Extended Bose–Hubbard model on the honeycomb lattice at filling 1/2

Each site of the infinite honeycomb lattice holds any number of bosons, n = b†b. A site has 3 neighbours.
H = −Σ_⟨ij⟩ K_ij + Σ_⟨ij⟩ n_i n_j + Σ u_i, with K_ij = b_i†b_j + h.c. and u = n(n − 1).
Bound e, the lowest energy per site at mean density ⟨n⟩ = 1/2.

Bounds and percentage ranges are rounded outwards (lower ends down, upper ends up). Gaps and other percentages come from the printed numbers.

Anderson's bound writes H as a sum of overlapping cluster Hamiltonians h, each at least its lowest level. A chemical potential handles the density: replacing u by v = u + n shifts e by 0.5. Each h conserves N = Σ n, so small N can be diagonalized (levels at or near the minimum are rounded down, to certified floors). For the tail of large N, h is bounded by a sum of one-site floors, since ±K_ij ≤ n_i + n_j, and n_i n_j ≥ 0.
A bond has h = −K₁₂ + n₁n₂ + (1/3)(v₁ + v₂). On |1, 1⟩, |2, 0⟩ (symmetrized) it is [5/3, −2; −2, 4/3]. For N = 0…5 the lowest levels are 0, −0.6667, −0.507, 0.477, 2.284, 4.908. For whole n the floor is (1/3)n² − n ≥ 0.7n − 2.1 on each end, so h ≥ 0.7N − 4.2, which is at least 0 from N = 6 on. So e ≥ −0.5 + 3/2 × (−0.6667) ≥ −1.501.

For the star of bonds around a site, let h be 0.81u + 0.68n at the centre, plus the mean of 0.19u + 0.9n − 1.5K + 1.5n n_centre over its 3 neighbours. For N = 0…5 the lowest levels are 0, −0.397, −0.4031, −0.22, 0.076, 0.451, and none is below 0.889 from there to N = 14. For whole n the floor is 0.81n² − 1.63n ≥ 0.3n − 1.12 on the centre and (19/300)n² − (79/300)n ≥ 0.3n − 1.24 on each of 3 tips, so h ≥ 0.3N − 4.84, which is at least −0.34 from N = 15 on. The stars add up to H with u replaced by u + 1.58n, so e ≥ −0.79 − 0.4031 ≥ −1.194.

Trial states bound e from above. The best Gutzwiller product of one-site states that was found has probabilities P(0), P(1), … ≈ 0.572, 0.361, 0.063, 0.004, <0.001, … with |⟨b⟩| = 0.70. From its unrounded amplitudes, on-site energy 0.1544, neighbours' interaction 0.375 and hopping −1.4599 give e ≤ −0.930. Products of clusters of 2 sites, holding 1/3 of the bonds, give −0.958. Those of 4 sites, holding 1/2 of the bonds, give −0.976.

In the table, a cluster's bonds first have equal weights within a class, each with its share of its ends. Then each u, n, K_ij and n_i n_j gets its own weight. The chemical potential is optimized for every entry. Sectors up to the listed N are certified one by one, on symmetric states, which hold the lowest level by Perron–Frobenius. A double star is a bond and every bond that touches it. An asterisk means that the tail's floor is reached, so a higher N could do better. Gaps from the reweighted bounds to −0.976 are relative to T = 1.44, the size of the hopping energy in the cluster product.
clusters | sites | N ≤ | states in the largest sector | e ≥ (equal) | e ≥ (reweighted) | gap | seconds
bonds | 2 | 24 | 13 | −1.501 | −1.501 | 36% | 0.09
stars | 4 | 15 | 174 | −1.200 | −1.194 | 15% | 0.4
double stars | 6 | 28 | 34644 | −1.147 | −1.120* | 10% | 31
hexagons | 6 | 18 | 2920 | −1.162 | −1.162 | 13% | 0.6

For the double stars, leaving the weights of n, of u or of the bonds unoptimized gives −1.127, −1.131 or −1.143. With all weights free, also making equivalent sites agree on every P(n) up to n = 4 gives −1.119. Thus −1.119 ≤ e ≤ −0.976, and the Gutzwiller bound is too high by 3.1% to 14% of T.

With the hopping scaled by s, using reweighted hexagons:
s | e ≥ | Gutzwiller e ≤ | its largest |⟨b⟩|
1/4 | −0.136 | 0.001 | <0.01
1/2 | −0.453 | −0.213 | 0.68
3/4 | −0.803 | −0.567 | 0.69
5/4 | −1.526 | −1.297 | 0.70
3/2 | −1.892 | −1.665 | 0.70
2 | −2.631 | −2.407 | 0.70
As e is concave in s, the true hopping energy at s = 1 is at least (−2.631 + 0.976)/1 = −1.655 and at most (−0.976 + 0.136)/0.75 = −1.12.